Ground-state bootstrap of coupled anharmonic modes

On the whole of ℝ², with ħ = 1, H = ½(p_x² + p_y²) + V and
  V = 0.5x² + x⁴ + 0.5y² + y⁴ − 0.1x²y + 0.5xy².
Bound the ground energy E₀ on both sides.

Bounds, including derived ones, are rounded outwards (lower ones down, upper ones up). Widths, growth factors and percentages come from the printed numbers, and keep two significant digits.

The partial derivatives of V are
  V_x = 4x³ − 0.2xy + 0.5y² + x
  V_y = 4y³ − 0.1x² + xy + y
Stationarity, ⟨[H, O]⟩ = 0, gives
  O = xp_x: ⟨p_x²⟩ = 4⟨x⁴⟩ − 0.2⟨x²y⟩ + 0.5⟨xy²⟩ + ⟨x²⟩
  O = yp_y: ⟨p_y²⟩ = 4⟨y⁴⟩ − 0.1⟨x²y⟩ + ⟨xy²⟩ + ⟨y²⟩
  O = p_x: 4⟨x³⟩ − 0.2⟨xy⟩ + 0.5⟨y²⟩ + ⟨x⟩ = 0
  O = p_y: 4⟨y³⟩ − 0.1⟨x²⟩ + ⟨xy⟩ + ⟨y⟩ = 0
So E₀ = ⟨ε⟩, with ε = 3x⁴ + 3y⁴ − 0.25x²y + 1.25xy² + x² + y².

Every state has ⟨O†O⟩ ≥ 0, and the ground state also has ⟨O†[H, O]⟩ ≥ 0, as O cannot lower its energy. For O = ∂_x + W, with a polynomial W, these are ⟨P⟩ ≥ 0 and ⟨N⟩ ≥ 0, where
  P = xV_x + W² − W_x, N = ½V_xx − 2WV_x + 0.5|∇W|², and likewise in the other variables.

From below:
  O = ∂_x + 1.5x − 0.1x² + 0.3y²: P₁ = 4.01x⁴ − 0.06x²y² + 0.09y⁴ − 0.3x³ − 0.2x²y + 1.4xy² + 3.25x² + 0.2x − 1.5
  O = ∂_y + 1.5y − 0.1x²: P₂ = 0.01x⁴ + 4y⁴ − 0.4x²y + xy² + 3.25y² − 1.5
  ε − 0.5P₁ − 0.5P₂ = 0.99x⁴ + 0.03x²y² + 0.955y⁴ + 0.15x³ + 0.05x²y + 0.05xy² − 0.625x² − 0.625y² − 0.1x + 1.5
This equals 1.26 + vᵀGv, where the positive pivots of G's Gaussian elimination show that it is a sum of squares:
  v = (y², xy, x², x, 1), G = [0.955, 0, −0.01, 0.025, −0.3125; 0, 0.05, 0, 0.025, 0; −0.01, 0, 0.99, 0.075, −0.34; 0.025, 0.025, 0.075, 0.055, −0.05; −0.3125, 0, −0.34, −0.05, 0.24], pivots ≈ 0.96, 0.050, 0.99, 0.036, 0.012
Hence E₀ ≥ 1.26.

From above:
  O = ∂_x + 2.6x: N₃ = −20.8x⁴ + 1.04x²y − 2.6xy² + 0.8x² − 0.1y + 3.88
  O = ∂_y + 2.6y: N₄ = −20.8y⁴ + 0.52x²y − 5.2xy² + 0.8y² + 0.5x + 3.88
  −ε − 0.2N₃ − 0.2N₄ = 1.16x⁴ + 1.16y⁴ − 0.062x²y + 0.31xy² − 1.16x² − 1.16y² − 0.1x + 0.02y − 1.552
This equals −2.21 + vᵀGv:
  v = (y², x², y, x, 1), G = [1.16, 0, 0, 0.155, −0.59; 0, 1.16, −0.031, 0, −0.61; 0, −0.031, 0.02, 0, 0.01; 0.155, 0, 0, 0.06, −0.05; −0.59, −0.61, 0.01, −0.05, 0.658], pivots ≈ 1.2, 1.2, 0.019, 0.039, 0.014
Hence E₀ ≤ 2.21.

Give weight 1 to x and y and weight 2 to each momentum. Both conditions, for all O up to a total weight, and stationarity, for products of two such O, form a semidefinite program in the moments. Its least and greatest ⟨H⟩ bound E₀, and its duals are checked exactly. The width between the bounds is relative to the zero-point energy, E₀ − min V ≈ 1.60.

constraints | free moments | lower | upper | width | seconds
⟨V⟩ with position moments only | 14 | −0.0001 | none | — | 0.02
weight 2, without ⟨O†[H, O]⟩ ≥ 0 | 11 | 1.30 | none | — | 0.03
weight 2 (8 operators) | 17 | 1.30 | 2.14 | 0.53 | 0.04
weight 3 (16 operators) | 35 | 1.6016 | 1.633 | 0.020 | 0.1
weight 4 (30 operators) | 52 | 1.6040024 | 1.60440 | 2.5×10⁻⁴ | 0.5
weight 5 (50 operators) | 85 | 1.60401184 | 1.60401222 | 2.4×10⁻⁷ | 3

Trial states give E₀ ≤ 1.6053 (Hartree product) and E₀ ≤ 1.60401186 (44 oscillator states a variable). The bootstrap's upper bound passes the first at weight 4.

With constraints left out at weight 4, each bound's distance from the opposite end of the best interval, [1.60401184, 1.60401186], grows by the factor in brackets:

restriction | lower | upper
momenta appear in no product | 1.5970 (×740) | 2.11 (×1300)
no O above weight 2 mixes variables | 1.603916 (×10) | 1.6055 (×3.8)
⟨O†O⟩ only without momenta | 1.40 (×22000) | 1.667 (×160)
no O of weight 4 acts on x | 1.6028 (×130) | 1.619 (×39)
no O of weight 4 acts on y | 1.6029 (×120) | 1.619 (×39)

The same constraints bound other means. The further columns are uncertified.

mean of | certified at weight 4 | a loose optimum at weight 2, without ⟨O†[H, O]⟩ ≥ 0 | Hartree product state
x | [−0.03444, −0.03418] | −0.034 | −0.034
y | [0.00689, 0.00713] | 0.0069 | 0.0069
x² | [0.25809, 0.25848] | 0.33 | 0.26
y² | [0.25830, 0.25869] | 0.33 | 0.26
xy | [−0.00084, −0.00067] | −0.0012 | −0.00024
x⁴ | [0.18386, 0.18406] | 0.11 | 0.18
p_x² | [0.98656, 0.98695] | 0.76 | 0.99

The covariance of x and y is in [−0.00061, −0.00042], so they are anticorrelated. The variance of y is at least 0.258, so the dipole sum rule makes its polarizability at least 4 × 0.258² ≥ 0.266. A Gaussian with variances 0.25 and 0.25, centred at (−0.03, 0.01), gives E₀ ≤ 1.6230, above the best upper bound by 1.2% of the zero-point energy.